A particle in a convex pentagon

The vertices are A(0, 0), B(6, 0), C(4, 4), D(2, 4) and E(0, 3). Bound the lowest eigenvalue λ of the continuum −∇² with hard walls.

Bounds are rounded outwards (lower ones down, upper ones up), and mean energies are rounded up. Gaps and errors come from the printed bounds.

Each side has a linear function d that vanishes on it, and a point's distance from it is d/|∇d|.

side | function | length | value at (2, 2) | length/distance
AB | d₁ = y | 6 | 2 | 3
BC | d₂ = 12 − 2x − y | 2√5 | 6 | 5/3
CD | d₃ = 4 − y | 2 | 2 | 1
DE | d₄ = x + 6 − 2y | √5 | 4 | 5/4
EA | d₅ = x | 3 | 2 | 3/2

The area is S = 19, the perimeter P = 17.708, and the last column adds up to Q = 8.4167. As d₁ + d₃ = 4, the inradius is R ≤ 4/(1 + 1) ≤ 2.000. With j = 2.4048255… the first zero of J₀, the classical inequalities for convex regions give:

name | inequality | bound
Hersch | λ ≥ (π/2R)² | 0.6168
Makai | λ ≥ (πP/4S)² | 0.5358
Faber–Krahn | λ ≥ πj²/S | 0.9562
Pólya–Szegő | λ ≤ j²Q/2S | 1.281
Pólya | λ ≤ (πP/2S)² | 2.144

Next, |∇ψ|² = (1/10)(∂xψ − 3∂yψ)² + (1/10)(3∂xψ + ∂yψ)². The longest chords in these directions are (4/3)×(1, −3) (between D and (10/3, 0)) and (12/7)×(3, 1) (between A and (36/7, 12/7)). On a chord t×v, the squared derivative along v costs at least π²/t², so λ ≥ π²(9/160 + 49/1440) ≥ 0.8910.

Barta's bound is the infimum of −∇²φ/φ for a positive φ. With φ = d₁ d₂^0.9 d₃^0.3 d₄^0.5 d₅^0.8 that ratio is

0.45/d₂² + 0.21/d₃² + 1.25/d₄² + 0.16/d₅² + 1.8/(d₁d₂) + 0.6/(d₁d₃) + 2/(d₁d₄) − 0.54/(d₂d₃) + 2.88/(d₂d₅) − 0.6/(d₃d₄) − 0.8/(d₄d₅).

Exact Bernstein coefficients on 10 triangles show it to be at least 0.742. At (2.3, 2.1), where d = (2.1, 5.3, 1.9, 4.1, 2.3), it is 0.7440. This bound is below Faber–Krahn's.

Crouzeix–Raviart elements prove λ₂ ≥ 2.30, so Temple's bound is mean − variance/(2.30 − mean). The trial states are d₁d₂d₃d₄d₅ times a polynomial. The mean energy and variance below belong to the polynomial that is best for Temple, and Rayleigh's upper bound has its own.

degree | terms | mean | variance | Temple | Rayleigh | gap/Rayleigh | time
0 | 1 | 1.554 | 2.24 | no bound | 1.554 | – | 5 ms
1 | 3 | 1.195 | 0.343 | 0.884 | 1.166 | 24% | 6 ms
2 | 6 | 1.186 | 0.286 | 0.929 | 1.110 | 16% | 7 ms
4 | 15 | 1.308 | 0.339 | 0.966 | 1.088 | 11% | 10 ms
6 | 28 | 1.345 | 0.334 | 0.995 | 1.082 | 8.0% | 20 ms
8 | 45 | 1.3806 | 0.339 | 1.011 | 1.0806 | 6.4% | 30 ms

Lehmann–Goerisch with 601 quintic finite-element functions gives 1.079371 ≤ λ ≤ 1.079372. Measured from the latter, Temple's error at degree 8 is about 56 times Rayleigh's. At D, with 153.4°, ψ grows as r^1.17, but these polynomials as r².